Which solvable potential comes closest to a Cornell potential with a softened coupling for bottomonium?

In the continuum in three dimensions, H = −0.2∇² + V(r), in GeV and GeV⁻¹, for two quarks of mass 5, with V(r) = −0.6(1 − e^(−4r))/r + 0.16r. With n radial nodes, bound the levels (n = 0, ℓ = 3), (n = 2, ℓ = 1), (n = 3, ℓ = 0) and (n = 2, ℓ = 3) by pointwise comparison with solvable potentials. Errors, in brackets, are relative to the kinetic energy.

Bounds are rounded outwards (lower ones down, upper ones up). Errors and the gap come from the printed numbers.

Let U be V plus the centrifugal term. If U − W ≥ c everywhere, min–max puts each level above c plus W's level, and U − W ≤ c puts it below. Each c is proved in interval arithmetic, for rounded parameters. Only some of the forms tried are listed. On each side the last is the best, leaving aside any that barely improves on a simpler one. Errors are measured from the middle of the node count's interval.

For n = 0, ℓ = 3, U = −0.6(1 − e^(−4r))/r + 0.16r + 2.4/r², and a validated node count gives 0.68271 < E < 0.68272, with a kinetic energy near 0.360.
- The Coulomb form, W = 0.2[s(s − 1)/r² − b/r], has the level 0.2[−b²/(2n + 2s)²]. With s = 4 and b = 10.5: W = 2.4/r² − 2.1/r and U − W ≥ 0.9797, tightest at r ≈ 3.1. Adding 0.2[−(10.5/8)²] ≈ −0.3445 gives E ≥ 0.635 (13%).
- The Pöschl–Teller form, W = 0.2[α²s(s − 1)/sinh²(αr) − α²b(b + 1) sech²(αr)], has the level 0.2[−α²(b − s − 2n)²] if b > s + 2n. With α = 0.19, s = 3.47 and b = 12.5: W = 0.061881898/sinh²(0.19r) − 1.218375 sech²(0.19r) and U − W ≥ 1.26895, tightest at r ≈ 2.2 and 4.0. Adding 0.2[−(0.19·9.03)²] ≈ −0.58873 gives E ≥ 0.6802 (0.70%).
- From below, the search found no gain from moving s away from 4 in the Coulomb form.
- The oscillator form, W = 0.2[s(s − 1)/r² + b²r²], has the level 0.2[b(4n + 2s + 1)]. With s = 4 and b = 0.399: W = 2.4/r² + 0.0318402r² and U − W ≤ −0.0004, tightest at r ≈ 3.3. Adding 0.2[0.399·9] ≈ 0.7182 gives E ≤ 0.718 (9.8%).
- The trigonometric Rosen–Morse form, W = 0.2[s(s − 1)α²/sin²(αr) − bα cot(αr)], has the level 0.2[−b²/(2n + 2s)² + α²(n + s)²] inside a wall at π/α. With α = 0.3, s = 4.7 and b = 9.95: W = 0.31302/sin²(0.3r) − 0.597 cot(0.3r) and U − W ≤ 0.51178, tightest at r ≈ 2.2 and 4.0. Adding 0.2[1.41² − (9.95/9.4)²] ≈ 0.17353 gives E ≤ 0.6854 (0.75%).
- From above, the search found no gain from moving s away from 4 in the oscillator form.
The gap is 1.4%. This is how far the two best curves lie from U:
r | 1.7 | 2.4 | 3.2 | 4.2 | 5.2
probability inside r | 2% | 16% | 50% | 86% | 98%
Pöschl–Teller, below | 0.00762 | 0.00035 | 0.00122 | 0.00026 | 0.01127
trigonometric Rosen–Morse, above | 0.00805 | 0.00036 | 0.00139 | 0.00014 | 0.01302

For n = 2, ℓ = 1, U = −0.6(1 − e^(−4r))/r + 0.16r + 0.4/r², and a validated node count gives 0.8659 < E < 0.8660, with a kinetic energy near 0.427.
- Coulomb, with s = 2 and b = 10.5: W = 0.4/r² − 2.1/r and U − W ≥ 0.9797, tightest at r ≈ 3.1. Adding 0.2[−(10.5/8)²] ≈ −0.3445 gives E ≥ 0.635 (54%).
- Pöschl–Teller, with α = 0.23, s = 1.51 and b = 11.1: W = 0.008147658/sinh²(0.23r) − 1.4209998 sech²(0.23r) and U − W ≥ 1.1626, tightest at r ≈ 0.90 and 4.9. Adding 0.2[−(0.23·5.59)²] ≈ −0.330605 gives E ≥ 0.831 (8.2%).
- Oscillator, with s = 2 and b = 0.327: W = 0.4/r² + 0.0213858r² and U − W ≤ 0.1537, tightest at r ≈ 4.4. Adding 0.2[0.327·13] ≈ 0.8502 gives E ≤ 1.004 (32%).
- Trigonometric Rosen–Morse, with α = 0.33, s = 2.62 and b = 7.64: W = 0.092443032/sin²(0.33r) − 0.50424 cot(0.33r) and U − W ≤ 0.5634, tightest at r ≈ 1.0 and 5.1. Adding 0.2[1.5246² − (7.64/9.24)²] ≈ 0.3281 gives E ≤ 0.892 (6.1%).

For n = 3, ℓ = 0, U = −0.6(1 − e^(−4r))/r + 0.16r, and a validated node count gives 0.9591 < E < 0.9592, with a kinetic energy near 0.452.
- Pöschl–Teller, with α = 0.31, s = 0.73 and b = 9.56: W = −0.003788262/sinh²(0.31r) − 1.940328192 sech²(0.31r) and U − W ≥ 1.0008, tightest at r ≈ 0.33 and 5.0. Adding 0.2[−(0.31·2.83)²] ≈ −0.1539 gives E ≥ 0.846 (25%).
- Oscillator, with s = 1 and b = 0.307: W = 0.0188498r² and U − W ≤ 0.209, tightest at r ≈ 4.9. Adding 0.2[0.307·15] ≈ 0.9210 gives E ≤ 1.130 (38%).
- Trigonometric Rosen–Morse, with α = 0.34, s = 1.74 and b = 6.51: W = 0.029769312/sin²(0.34r) − 0.44268 cot(0.34r) and U − W ≤ 0.6024, tightest at r ≈ 0.61 and 5.6. Adding 0.2[1.6116² − (6.51/9.48)²] ≈ 0.4251 gives E ≤ 1.028 (15%).

For n = 2, ℓ = 3, U = −0.6(1 − e^(−4r))/r + 0.16r + 2.4/r², and a validated node count gives 1.1466 < E < 1.1467, with a kinetic energy near 0.483.
- Coulomb, with s = 4 and b = 17: W = 2.4/r² − 3.4/r and U − W ≥ 1.3386, tightest at r ≈ 4.2. Adding 0.2[−(17/12)²] ≈ −0.4014 gives E ≥ 0.937 (43%).
- Pöschl–Teller, with α = 0.13, s = 3.34 and b = 22.6: W = 0.026416728/sinh²(0.13r) − 1.8027568 sech²(0.13r) and U − W ≥ 1.9233, tightest at r ≈ 2.1 and 6.7. Adding 0.2[−(0.13·15.26)²] ≈ −0.7871 gives E ≥ 1.136 (2.2%).
- Oscillator, with s = 4 and b = 0.289: W = 2.4/r² + 0.0167042r² and U − W ≤ 0.2658, tightest at r ≈ 5.4. Adding 0.2[0.289·17] ≈ 0.9826 gives E ≤ 1.249 (21%).
- Trigonometric Rosen–Morse, with α = 0.24, s = 5.11 and b = 13.9: W = 0.241944192/sin²(0.24r) − 0.6672 cot(0.24r) and U − W ≤ 0.7699, tightest at r ≈ 6.4. Adding 0.2[1.7064² − (13.9/14.22)²] ≈ 0.3913 gives E ≤ 1.162 (3.2%).

By these comparisons, the step from (n = 0, ℓ = 3) up to (n = 2, ℓ = 1) is between 0.145 and 0.212, which proves their order.